Building the Kantorovich potential of five dipoles on 10 sites of a triangular lattice

A finite lattice model has five dipoles, at most one per site. Along two unit vectors at 60°, the sites are A (1,0), B (2,0), C (1,1), D (2,1), E (1,2), F (0,3), G (1,3), H (2,3), J (3,3), K (1,4):

  A B
   C D
    E
   F G H J
      K

The dipolar pair energy 400/r³ is rounded to w = 400, 77, 50, 22, 15, 10, 9, 6, 5 at squared distances r² = 1, 3, 4, 7, 9, 12, 13, 16, 19. The mean occupations are ρ = A 0.7, B 0.7, C 0.9, D 0.7, E 0.7, F 0.4, G 0.3, H 0.2, J 0.2, K 0.2. A plan is a mixture of configurations (lists of occupied sites) with these means, and V is the least mean repulsion of any plan. No quantum state with these occupations has less.

The pair energies are
    B   C   D   E   F   G   H   J   K
A 400 400  77  50  22  15   9   5   6
B     400 400  77  22  22  15   9   9
C         400 400  77  50  22  10  15
D             400  50  77  50  22  22
E                 400 400  77  22  50
F                     400  50  15  77
G                         400  50 400
H                             400 400
J                                  77

Given any potential u on the sites, call a configuration's repulsion minus its sum of u its net energy. If c is the lowest of the 252 net energies, averaging gives V ≥ c + Σ u_i ρ_i. Start from the Hartree potential Σ_{j≠i} w_ij ρ_j, rounded: u = A 746, B 996, C 1175, D 1036, E 1039, F 564, G 735, H 426, J 166, K 321. The lowest is ACDFH, with c = 1157 − 746 − 1175 − 1036 − 564 − 426 = −2790, so V ≥ −2790 + 4358.1 = 1568.1.

If every lowest configuration has at most k dipoles in a set S, but ρ(S) > k, raising u on S by δ gains δ(ρ(S) − k), until a fuller configuration ties. Each step scans many sets for an S with a large gain. It lists the configurations that are lowest, then one that ties with them soonest and its present net energy.
1. S = ABCE has ρ = 3 but gets 2 from ACDFH. ABDEH has 3 there, at 1555 − 746 − 996 − 1036 − 1039 − 426 = −2688, so δ = 102. Now u = (848, 1098, 1277, 1036, 1141, 564, 735, 426, 166, 321), c = −2994, V ≥ 1670.1.
2. S = ABCDEFJ has ρ = 4.3 but gets 4 from ABDEH, ACDFH. ABDEJ has 5 there, at 1462 − 848 − 1098 − 1036 − 1141 − 166 = −2827, so δ = 167. Now u = (1015, 1265, 1444, 1203, 1308, 731, 735, 426, 333, 321), c = −3662, V ≥ 1720.2.
3. S = CDE has ρ = 2.3 but gets 2 from ABDEH, ABDEJ, ACDFH. ACDEJ has 3 there, at 1786 − 1015 − 1444 − 1203 − 1308 − 333 = −3517, so δ = 145. Now u = (1015, 1265, 1589, 1348, 1453, 731, 735, 426, 333, 321), c = −3952, V ≥ 1763.7.
4. S = BCD has ρ = 2.3 but gets 2 from ABDEH, ABDEJ, ACDEJ, ACDFH. BCDFH has 3 there, at 1486 − 1265 − 1589 − 1348 − 731 − 426 = −3873, so δ = 79. Now u = (1015, 1344, 1668, 1427, 1453, 731, 735, 426, 333, 321), c = −4110, V ≥ 1787.4.
5. S = ABCDEFGK has ρ = 4.6 but gets 4 from ABDEH, ABDEJ, ACDEJ, ACDFH, BCDFH. ABDEF has 5 there, at 1898 − 1015 − 1344 − 1427 − 1453 − 731 = −4072, so δ = 38. Now u = (1053, 1382, 1706, 1465, 1491, 769, 773, 426, 333, 359), c = −4262, V ≥ 1810.2.
6. S = ABC has ρ = 2.3 but gets 2 from ABDEF, ABDEH, ABDEJ, ACDEJ, ACDFH, BCDFH. ABCEH has 3 there, at 1850 − 1053 − 1382 − 1706 − 1491 − 426 = −4208, so δ = 54. Now u = (1107, 1436, 1760, 1465, 1491, 769, 773, 426, 333, 359), c = −4370, V ≥ 1826.4.
7. S = G has ρ = 0.3 but gets none from ABCEH, ABDEF, ABDEH, ABDEJ, ACDEJ, ACDFH, BCDFH. ABDEG has 1 there, at 1918 − 1107 − 1436 − 1465 − 1491 − 773 = −4354, so δ = 16. Now u = (1107, 1436, 1760, 1465, 1491, 769, 789, 426, 333, 359), c = −4370, V ≥ 1831.2.
8. S = CEFK has ρ = 2.2 but gets at most 2 from ABCEH, ABDEF, ABDEG, ABDEH, ABDEJ, ACDEJ, ACDFH, BCDFH. ACDEK has 3 there, at 1820 − 1107 − 1760 − 1465 − 1491 − 359 = −4362, so δ = 8. Now u = (1107, 1436, 1768, 1465, 1499, 777, 789, 426, 333, 367), c = −4386, V ≥ 1832.8.
9. S = ABCDFGJK has ρ = 4.1 but gets at most 4 from ABCEH, ABDEF, ACDEJ, ACDEK, ACDFH, BCDFH. BCDFJ has 5 there, at 1405 − 1436 − 1768 − 1465 − 777 − 333 = −4374, so δ = 12. Now u = (1119, 1448, 1780, 1477, 1499, 789, 801, 426, 345, 379), c = −4434, V ≥ 1834.
10. S = G has ρ = 0.3 but gets none from ABDEF, ACDEJ, ACDEK, ACDFH, BCDFH, BCDFJ. ABCEG has 1 there, at 2214 − 1119 − 1448 − 1780 − 1499 − 801 = −4433, so δ = 1. Now u = (1119, 1448, 1780, 1477, 1499, 789, 802, 426, 345, 379), c = −4434, V ≥ 1834.3.

The lowest configurations can now be mixed into ρ, and such a plan attains the bound:
probability | configuration | repulsion | sum of u
0.3 | ABCEG | 400 + 400 + 50 + 15 + 400 + 77 + 22 + 400 + 50 + 400 = 2214 | 6648
0.2 | ACDEK | 400 + 77 + 50 + 6 + 400 + 400 + 15 + 400 + 22 + 50 = 1820 | 6254
0.2 | BCDFH | 400 + 400 + 22 + 15 + 400 + 77 + 22 + 50 + 50 + 50 = 1486 | 5920
0.1 | ABDEF | 400 + 77 + 50 + 22 + 400 + 77 + 22 + 400 + 50 + 400 = 1898 | 6332
0.1 | ACDEJ | 400 + 77 + 50 + 5 + 400 + 400 + 10 + 400 + 22 + 22 = 1786 | 6220
0.1 | BCDFJ | 400 + 400 + 22 + 9 + 400 + 77 + 10 + 50 + 22 + 15 = 1405 | 5839
Hence V = 0.3·2214 + 0.2·1820 + 0.2·1486 + 0.1·1898 + 0.1·1786 + 0.1·1405 = 1834.3, which is 344.48 below the mean field, Σ_{i<j} w_ij ρ_i ρ_j = 2178.78. Relative to that 344.48, the gap was 77% initially, 33% after step 2, 7.0% after step 5, 0.44% after step 8 and 0.087% after step 9.

Since c doesn't depend on ρ, the same u is a tangent bound for every other density:
charge moved | tangent bound | exact | an optimal plan
0.2 from A to H | 1834.3 − 0.2·693 = 1695.7 | 1697.5 | 0.3 BCDFH + 0.2 ACDEK + 0.2 BCEGJ + 0.1 ABCEG + 0.1 ABDEF + 0.1 ACDEH
0.3 from A to K | 1834.3 − 0.3·740 = 1612.3 | 1622.7 | 0.3 ACDEK + 0.2 BCEGJ + 0.1 ABDEK + 0.1 BCDFG + 0.1 BCDFH + 0.1 BCDFK + 0.1 BCEFH
0.4 from D to J | 1834.3 − 0.4·1132 = 1381.5 | 1411.9 | 0.3 BCEGJ + 0.2 ABCEK + 0.2 ACDFJ + 0.1 ABCEH + 0.1 ABEFJ + 0.1 ACDFH
0.6 from C to H | 1834.3 − 0.6·1354 = 1021.9 | 1304.3 | 0.2 ABDFH + 0.2 ADEHK + 0.2 BCEGJ + 0.1 ABDEH + 0.1 ABEGH + 0.1 ADEFH + 0.1 BCDFH